Model of an ion on its third red and first blue sidebands with a Kerr term: which of two sectors lies lower

A doublet (σz = ±1, σ₊ = σ₋† = |↑⟩⟨↓|) couples to an untruncated oscillator a. In units of a's quantum,
H = a†a + 0.25σz + 0.05a†²a² + 0.15(a³σ₊ + a†³σ₋) + 0.6(a†σ₊ + aσ₋).
E₁ is the lowest energy among the states that H connects to |0,↓⟩ (no quanta), and E₂ the same for |1,↓⟩. Enclose E₂ − E₁.

Bounds are rounded outwards (lower ones down, upper ones up), and pivots are rounded down. Gaps come from the printed numbers.

First sector. a³σ₊ annihilates |0,↓⟩, and a†σ₊ and a†³σ₋ alternately generate |0,↓⟩, |1,↑⟩, |4,↓⟩, |5,↑⟩, |8,↓⟩, …. In this chain d(n) = ⟨n|H|n⟩ and β(n) = ⟨n−1|H|n⟩², counting sites from 0.
|4j,↓⟩: d(2j) = 4j − 0.25 + 0.05(4j)(4j−1) = 0.8j² + 3.8j − 0.25, β(2j) = 0.0225(4j)(4j−1)(4j−2).
|4j+1,↑⟩: d(2j+1) = (4j+1) + 0.25 + 0.05(4j+1)(4j) = 0.8j² + 4.2j + 1.25, β(2j+1) = 0.36(4j+1).
Thus d = −0.25, 1.25, 4.35, 6.25, 10.55, 12.85, 18.35, 21.05, … and β = 0, 0.36, 0.54, 1.8, 7.56, 3.24, 29.7, 4.68, ….

Second sector. a³σ₊ annihilates |1,↓⟩, and a†σ₊ and a†³σ₋ alternately generate |1,↓⟩, |2,↑⟩, |5,↓⟩, |6,↑⟩, |9,↓⟩, ….
|4j+1,↓⟩: d(2j) = (4j+1) − 0.25 + 0.05(4j+1)(4j) = 0.8j² + 4.2j + 0.75, β(2j) = 0.0225(4j+1)(4j)(4j−1).
|4j+2,↑⟩: d(2j+1) = (4j+2) + 0.25 + 0.05(4j+2)(4j+1) = 0.8j² + 4.6j + 2.35, β(2j+1) = 0.36(4j+2).
Thus d = 0.75, 2.35, 5.75, 7.75, 12.35, 14.75, 20.55, 23.35, … and β = 0, 0.72, 1.35, 2.16, 11.34, 3.6, 38.61, 5.04, ….

In the first sector, ψ = (50, −19, 3, −1) has Σψ² = 2871 and Σdψ² = −625 + 451.25 + 39.15 + 6.25 = −128.35, and the links subtract 2(950√0.36 + 57√0.54 + 3√1.8) ≥ 1231.8, so ⟨H⟩ ≤ (−128.35 − 1231.8)/2871 ≤ −0.473. For any weight q > 0, a link can lower the energy by at most qψ(n)² + (β/q)ψ(n−1)², by a completed square. So H ≥ diag R, with R(n) = d(n) − q(n) − β(n+1)/q(n+1) and q(0) = 0. In the second sector, q(2j) = 0.05(4j+1)(4j) and q(2j+1) = 0.64(4j+2) give
R(2j) = 0.8j² + 4.2j + 0.75 − 0.05(4j+1)(4j) − 0.5625 = 4j + 0.1875,
R(2j+1) = 0.8j² + 4.6j + 2.35 − 0.64(4j+2) − 0.45(4j+3) = 0.8j² + 0.24j − 0.28.
Beyond site 3, R(n) ≥ R(5) = 3.4 ≥ x = 0.334, so there the pivots of H − x, eliminated inwards by p(n) = d(n) − x − β(n+1)/p(n+1), are at least q(n). From q(4) = 3.6, rounding down:
p(3): 7.416 − 11.34/3.6 → 4.266
p(2): 5.416 − 2.16/4.266 → 4.909
p(1): 2.016 − 1.35/4.909 → 1.74
p(0): 0.416 − 0.72/1.74 → 0.002
All are positive, so E₂ ≥ 0.334 > −0.473 ≥ E₁.

Conversely, for E₂, ψ = (50, −24, 6, −1) has Σψ² = 3113 and Σdψ² = 1875 + 1353.6 + 207 + 7.75 = 3443.35, and the links subtract 2(1200√0.72 + 144√1.35 + 6√2.16) ≥ 2388.7, so ⟨H⟩ ≤ (3443.35 − 2388.7)/3113 ≤ 0.339. For E₁, q(2j) = 0.05(4j)(4j−1) and q(2j+1) = 0.8(4j+1) give
R(2j) = 0.8j² + 3.8j − 0.25 − 0.05(4j)(4j−1) − 0.45 = 4j − 0.7,
R(2j+1) = 0.8j² + 4.2j + 1.25 − 0.8(4j+1) − 0.45(4j+2) = 0.8j² − 0.8j − 0.45.
Beyond site 3, R(n) ≥ R(5) = 1.15 ≥ x = −0.476, and from q(4) = 2.8:
p(3): 6.726 − 7.56/2.8 → 4.026
p(2): 4.826 − 1.8/4.026 → 4.378
p(1): 1.726 − 0.54/4.378 → 1.602
p(0): 0.226 − 0.36/1.602 → 0.001
Hence 0.807 ≤ E₂ − E₁ ≤ 0.339 + 0.476 = 0.815.

With more digits, and the two gaps' sum relative to the splitting of about 0.812:
last site kept | E₁ | E₂ | both gaps/splitting | decided | time
1 | [−0.63, −0.46] | [0.01, 0.39] | 0.68 | yes | 9 ms
2 | [−0.4749, −0.4734] | [0.3353, 0.3409] | 0.0087 | yes | 8 ms
3 | [−0.47480, −0.47420] | [0.3359, 0.3382] | 0.0036 | yes | 7 ms
4 | [−0.4743045, −0.4742997] | [0.337707, 0.337732] | 3.7e-5 | yes | 9 ms
So 0.812006 ≤ E₂ − E₁ ≤ 0.812037 from the last row, against 1 without the coupling. The last row's upper states have ⟨a†a⟩ ≈ 0.136 and ⟨σz⟩ ≈ −0.755, against ⟨a†a⟩ ≈ 1.23 and ⟨σz⟩ ≈ −0.621 (uncertified).

With the couplings scaled by λ:
λ | E₂ − E₁
0.25 | [0.986, 0.987]
0.5 | [0.949, 0.950]
0.75 | [0.889, 0.890]
1 | [0.812, 0.813]
1.25 | [0.717, 0.718]
1.5 | [0.608, 0.609]
2 | [0.323, 0.324]